Lower bounds from smaller clusters, for charges (+3, +3, −2, −4) of masses (10, 10, 10, 1)

Four point charges move in continuous three-dimensional space, with H = Σ pᵢ²/2mᵢ + Σᵢ<ⱼ qᵢqⱼ/rᵢⱼ and ħ = 1. Particles 1 to 4 have charges +3, +3, −2, −4 and masses 10, 10, 10, 1. E is the bottom of the spectrum, at zero total momentum, with identical particles symmetric in space. Labels such as 13 name groups of particles. Bound E by splitting H.

Bounds are rounded outwards (lower ones down, upper ones up). Gaps, and percentages of them, come from the printed numbers.

If H is split into pieces, E is at least the sum of their ground energies. An attraction −g/r with kinetic energy νk²/2, where the momentum k is conjugate to the separation, has the ground energy −g²/(2ν). An isolated pair has ν = 1/mᵢ + 1/mⱼ:
attracting pairs | g | ν | energy alone
13, 23 | 6 | 0.2 | −90
14, 24 | 12 | 1.1 | −65.45

Drop the repulsions (12, 34) and divide each particle's kinetic energy equally among its attractions. Rounded down, the pairs get ν₁₃ = ν₂₃ = 0.1; ν₁₄ = ν₂₄ = 0.55, so E ≥ −½[2 × 36/0.1 + 2 × 144/0.55] ≥ −621.82. Better, particle 1 gives all to 13; 2 gives all to 23; 3 gives 0.5 to 13 and 0.5 to 23; 4 gives 0.5 to 14 and 0.5 to 24. Then ν₁₃ = ν₂₃ = 0.15; ν₁₄ = ν₂₄ = 0.5, and E ≥ −½[2 × 36/0.15 + 2 × 144/0.5] = −528.00.

At zero total momentum p₁ can be eliminated, and any combination Σcₙpₙ with cⱼ − cᵢ = 1 (and c₁ = 0) is conjugate to the separation of i and j. A semidefinite program picks
k₁₃ = 0.674p₂ + p₃ + 0.428p₄, ν₁₃ = 0.1693
k₁₄ = 0.19p₂ + 0.12p₃ + p₄, ν₁₄ = 0.638
k₂₃ = −0.674p₂ + 0.326p₃ − 0.246p₄, ν₂₃ = 0.1693
k₂₄ = −0.19p₂ − 0.069p₃ + 0.81p₄, ν₂₄ = 0.638
To three decimals, Σνk² is 0.2p₂² + 0.2p₃² + 1.098p₄² + 0.2p₂·p₃ + 0.2p₂·p₄ + 0.2p₃·p₄, and twice the kinetic energy is 0.2p₂² + 0.2p₃² + 1.1p₄² + 0.2p₂·p₃ + 0.2p₂·p₄ + 0.2p₃·p₄. Unrounded, the latter minus the former is positive semidefinite. So E ≥ −½[2 × 36/0.1693 + 2 × 144/0.638] ≥ −438.35.

A triple can also keep part of a repulsion. Each takes a positive part of the kinetic form, which fixes its three ν (rounded here, with their shares of the isolated values; the rest of each is spent in triples that lack that pair). Its energy is at least inf (hφ)/φ for its Hamiltonian h and any φ > 0 (Barta). Here log φ is a polynomial of 255 terms in compactified distances, and Bernstein expansions verify the infimum. With optimized shares:
134 (and likewise 234): potential −2.58/r₁₃ − 4.44/r₁₄ + 4/r₃₄, with ν₁₃ = 0.09076 (45%), ν₁₄ = 0.25380 (23%), ν₃₄ = 0.07585 (6.9%). Its pair 14 alone would have −38.84, and the triple is above −39.157.
123: potential −3.42/r₁₃ − 3.42/r₂₃ + 3.87/r₁₂, with ν₁₃ = 0.1075 (54%), ν₂₃ = 0.1075 (54%), ν₁₂ = 0.0232 (12%). Its pair 13 alone would have −54.40, and the triple is above −55.155.
124: potential −7.56/r₁₄ − 7.56/r₂₄ + 5.13/r₁₂, with ν₁₄ = 0.7735 (70%), ν₂₄ = 0.7735 (70%), ν₁₂ = 0.0013 (0.65%). Its pair 14 alone would have −36.94, and the triple is above −58.402.
So E ≥ −2 × 39.157 − 55.155 − 58.402 ≥ −191.88.

From above, 200 correlated Gaussians give E ≤ −163.62, in ball arithmetic. Relative to that energy:
pieces | E ≥ | gap | seconds
pairs, equal shares | −621.82 | 280% | –
pairs, tuned shares | −528.00 | 223% | –
pairs, mixed momenta | −438.35 | 168% | 0.02
triples | −191.88 | 17% | 63
Thus −191.88 ≤ E ≤ −163.62, from the row for triples. Triples close 90% of the gap that pairs leave.

The rest is uncertified. The triples' own trial energies add up to −190.24, so up to about 5.8% of their gap comes from bounding them, and the rest from the splitting. With the repulsions dropped, the best triples would give about −425. In the Gaussian state the repulsion is 75.1 (12) and 61.5 (34), or 50% of the pairs' gap of 274.73. Each triple's mean in that state exceeds its bound. The last column is the loss, relative to |E|, of the best splitting without that triple and its copies.
triple | mean | excess, over all copies | loss without it
134 (×2) | −30.250 | 17.814 | 39%
123 | −53.158 | 1.997 | 26%
124 | −49.965 | 8.437 | 35%

The relaxations' optimal ⟨1/r⟩, beside the Gaussian state's:
pairs | coupling | pairs' optimum | triples' optimum | Gaussians
12 | +9 | dropped | 7.2 | 8.34
13, 23 | −6 | 35.4 | 20 | 19.2
14, 24 | −12 | 18.8 | 10 | 9.75
34 | +8 | dropped | 4.8 | 7.69